Weighted cluster bounds for the t–J model on a branched chain with five sites per cell at n = 1/2

Spin-½ electrons move on an infinite one-dimensional lattice with sites A, B, C, D and E in each cell, and the operators c are projected so that no site is doubly occupied. Each cell's bonds, with the far end's cell offset in brackets, are of three types:
  α: A–B, B–D
  β: B–C, B–E(1)
  γ: C–E
Coordination numbers are 1 for A and D, 4 for B, and 2 for C and E.

  H = Σ_bonds [−t T_ij + J(S_i·S_j − (1/4) n_i n_j)],

with T_ij = Σ_σ (c†_iσ c_jσ + h.c.), n_i = n_i↑ + n_i↓ and S_i the spin at i. Here t = 1 and J = 0.5. There are n = 1/2 electrons per site, or 5/2 per cell, and e is the ground-state energy per site. How well do clusters of 2 to 10 sites bound e from below?

Bounds are rounded outwards (lower ones down, upper ones up), and a tiny safety margin can shift even round values. Unless stated otherwise, gaps and percentages come from the printed numbers.

Single bonds. First write H as a sum of two-site operators h.
  α, 2 per cell (1 = A, 2 = B): h = −T_12 + 0.5 S_1·S_2 − 0.125 n_1 n_2. With N = 0 to 2 electrons the lowest levels are 0, −1 and −0.5.
  β, 2 per cell (1 = B, 2 = C): the same h as α.
  γ, 1 per cell (1 = C, 2 = E): the same h as α.
The minima add, so e ≥ [2 × (−1) + 2 × (−1) − 1]/5 = −1.0000.

Upper bounds come from trial states. Uncorrelated sites, filled at random, have energy −0.03125. A Fermi sea with one fixed spin direction on each site (a net spin of 0.25 per site) gives e ≤ −0.5611. Matrix-product states of bond dimension 16, 40 and 100 give e ≤ −0.6462, −0.6472 and −0.6473. A gap is the distance from a lower bound to −0.6473, relative to the energy −0.03125 + 0.6473 ≈ 0.6161 gained over the uncorrelated sites.

Anderson's clusters. Averaging a ground state over the lattice's symmetries keeps its energy and gives equivalent terms equal means. The equivalent sites are A ~ D and C ~ E. So if a cluster operator h has the same total coefficient, for each type of term, as one cell of H − μ Σ n_i, then 5e − 2.5μ = ⟨h⟩, which is at least the lowest level λ of h over all sectors of particle number and Sᶻ. Each bound has its own best μ, and a cluster's means refer to a mixture of the lowest states of h with the right density. Several clusters (I, II, …) may share h, and then their λ add. In equal sharing, each of them counts once for every symmetric copy that it has per cell. The table gives the lower bound on e when each total is shared equally, and when the shares are optimized. Sites are named by position, so B1 is site B of cell 1.
row | sites | shape | bonds | largest sector | equal weights | optimized | gap | seconds
(a) | A0 B0 C0; B0 C0 E0 | path; path | 1α 1β; 1β 1γ | 6 | −0.7957 | −0.7897 | 23% | <0.1
(b) | B0 C0 E0; A0 B0 D0 | path; path | 1β 1γ; 2α | 6 | −0.7996 | −0.7949 | 24% | <0.1
(c) | A0 B0 C0 E0 | path | 1α 1β 1γ | 12 | −0.7894 | −0.7833 | 22% | <0.1
(d) | A0 B0 C0 D0 E0 | tree | 2α 1β 1γ | 30 | −0.7090 | −0.7088 | 10% | <0.1
(e) | A0 B0 B1 C1 E1 | path | 1α 2β 1γ | 30 | −0.7726 | −0.7556 | 18% | <0.1
(f) | A0 B0 C0 D0 E0 E1 | tree | 2α 2β 1γ | 90 | −0.7003 | −0.6800 | 5.3% | 0.1
(g) | A0 B0 C0 D0 E0 C1 E1 | tree | 2α 2β 2γ | 210 | −0.6635 | −0.6634 | 2.6% | 0.1
(h) | A0 B0 D0 A1 B1 C1 D1 E1 | tree | 4α 2β 1γ | 560 | −0.6968 | −0.6968 | 8.0% | 0.1
(i) | A0 B0 C0 D0 E0 B1 C1 E1 | tree | 2α 3β 2γ | 560 | −0.6976 | −0.6632 | 2.6% | 0.8
(j) | A0 B0 C0 D0 A1 B1 C1 D1 E1 | tree | 4α 3β 1γ | 1680 | −0.6835 | −0.6677 | 3.3% | 1
(k) | B0 A1 B1 C1 D1 E1 B2 C2 E2 | tree | 2α 4β 2γ | 1680 | −0.6984 | −0.6612 | 2.3% | 0.9
(l) | A0 B0 C0 D0 A1 B1 C1 D1 E1 E2 | tree | 4α 4β 1γ | 4200 | −0.6900 | −0.6628 | 2.5% | 2
With equal weights (h), (i), (j), (k) and (l) each lose to some smaller cluster. Optimized, (i) with 8 sites beats every equal-weight row.

Number the sites as listed, from 1. Row (a) has bonds α 12, β 23 in I and β 12, γ 23 in II. Its optimized weights, at μ = −0.4, round to
  h on I = −2 T_12 − 1.36 T_23 + S_1·S_2 + 0.67 S_2·S_3 − 0.25 n_1 n_2 − 0.17 n_2 n_3 + 0.8 n_1 + 0.21 n_2 + 0.27 n_3.
  h on II = −0.64 T_12 − T_23 + 0.33 S_1·S_2 + 0.5 S_2·S_3 − 0.08 n_1 n_2 − 0.125 n_2 n_3 + 0.19 n_1 + 0.3 n_2 + 0.23 n_3.
With 0, 1, 2, … electrons the lowest levels are about 0.00, −2.018, −2.024, 0.001 on I; 0.00, −0.929, −0.927, 0.09 on II. The proved minima give e ≥ [−2.0238 − 0.9290 − 0.4 × 2.5]/5 ≥ −0.7906. A separate certificate, not shown, has less rounded coefficients, and its own minima over all particle numbers give −0.7897.

Row (d) has bonds α 12 24, β 23, γ 35. Its optimized weights, at μ = −0.1, round to
  h = −2(T_12 + T_24)/2 − 2 T_23 − T_35 + (S_1·S_2 + S_2·S_4)/2 + S_2·S_3 + 0.5 S_3·S_5 − 0.25(n_1 n_2 + n_2 n_4)/2 − 0.25 n_2 n_3 − 0.125 n_3 n_5 + 0.2(n_1 + n_4)/2 + 0.1 n_2 + 0.16 n_3 + 0.04 n_5.
The levels are about 0.00, −2.47, −3.294, −3.293, −2.85, −1.22. The proved minimum gives e ≥ [−3.2944 − 0.1 × 2.5]/5 ≥ −0.7089. A separate certificate with less rounded coefficients gives −0.7088.

Row (f) has bonds α 12 24, β 23 26, γ 35. Its optimized weights, at μ = 0, round to
  h = −2(T_12 + T_24)/2 − 1.47 T_23 − 0.53 T_26 − T_35 + (S_1·S_2 + S_2·S_4)/2 + 0.94 S_2·S_3 + 0.06 S_2·S_6 + 0.5 S_3·S_5 − 0.25(n_1 n_2 + n_2 n_4)/2 − 0.48 n_2 n_3 + 0.23 n_2 n_6 − 0.125 n_3 n_5 + 0.26 n_3 + 0.05 n_5 − 0.31 n_6.
The levels are about 0.00, −2.17, −3.20, −3.400, −3.397, −2.94, −1.70. The proved minimum gives e ≥ −3.4001/5 ≥ −0.6801. A separate certificate with less rounded coefficients gives −0.6800.

Row (k) has bonds α 23 35, β 16 34 39 78, γ 46 89. In its certificate, at μ = −0.11, h is the sum over rows of the coefficient times the average of the operators.
operators | equal share | mean at equal shares (uncertified) | optimized coefficient, rounded
T_ij on β bonds, total −2:
  T_16, T_78 | 1/2 | 0.77 | −0.23
  T_34, T_39 | 1/2 | 0.41 | −1.77
S_i·S_j on β bonds, total 1:
  S_1·S_6, S_7·S_8 | 1/2 | −0.10 | −0.04
  S_3·S_4, S_3·S_9 | 1/2 | −0.09 | 1.04
n_i n_j on β bonds, total −0.25:
  n_1 n_6, n_7 n_8 | 1/2 | 0.15 | −0.29
  n_3 n_4, n_3 n_9 | 1/2 | 0.28 | 0.04
n_i on B, total 0.11:
  n_1, n_7 | 2/3 | 0.54 | 0.13
  n_3 | 1/3 | 0.57 | −0.02
n_i on C and E, total 0.22:
  n_4, n_9 | 1/2 | 0.54 | −0.04
  n_6, n_8 | 1/2 | 0.54 | 0.26
The terms that leave no choice add −2(T_23 + T_35)/2 − (T_46 + T_89)/2 + (S_2·S_3 + S_3·S_5)/2 − 0.25(n_2 n_3 + n_3 n_5)/2 + 0.5(S_4·S_6 + S_8·S_9)/2 − 0.125(n_4 n_6 + n_8 n_9)/2 + 0.22(n_2 + n_5)/2.
The levels are about 0.00, −1.90, −2.69, −2.97, −3.031, −3.031, −3.006, −2.68, −2.36, −1.11. The proved minimum gives e ≥ [−3.0310 − 0.11 × 2.5]/5 = −0.6612. Equal weights let ⟨T_16⟩ exceed ⟨T_34⟩ by 0.36, and the optimum brings both to about 0.48.

Reweighting (k) gains 0.0372, or 73% of its gap at equal weights. By the unrounded bounds of separate runs, reweighting only T_ij gives 69% of that gain, only n_i n_j gives 10%, only n_i gives under 1% and only S_i·S_j gives under 1%. Reweighting all but T_ij gives 70%, all but n_i n_j gives over 99%, all but n_i gives 98% and all but S_i·S_j gives 77%.

The gap 0.0139 of (k) splits among the terms of H by the difference of their uncertified means:
term | coefficient per site | mean in the bound | in the best trial state | part of the gap
T_ij on α bonds | −0.4 | 0.6318 | 0.6328 | −0.0004
T_ij on β bonds | −0.4 | 0.4808 | 0.4496 | 0.0125
T_ij on γ bonds | −0.2 | 0.7393 | 0.7380 | 0.0003
S_i·S_j on β bonds | 0.2 | −0.0842 | −0.0772 | 0.0014
n_i n_j on β bonds | −0.05 | 0.2561 | 0.2603 | −0.0002
S_i·S_j on γ bonds | 0.1 | −0.0356 | −0.0324 | 0.0003
Three smaller terms, not listed, make up −0.00002.

Result: −0.6612 ≤ e ≤ −0.6473, a gap of 2.3%. The lower bound comes from row (k), as worked above. The best mean-field energy found, −0.5611, is too high by 0.0862 to 0.1001.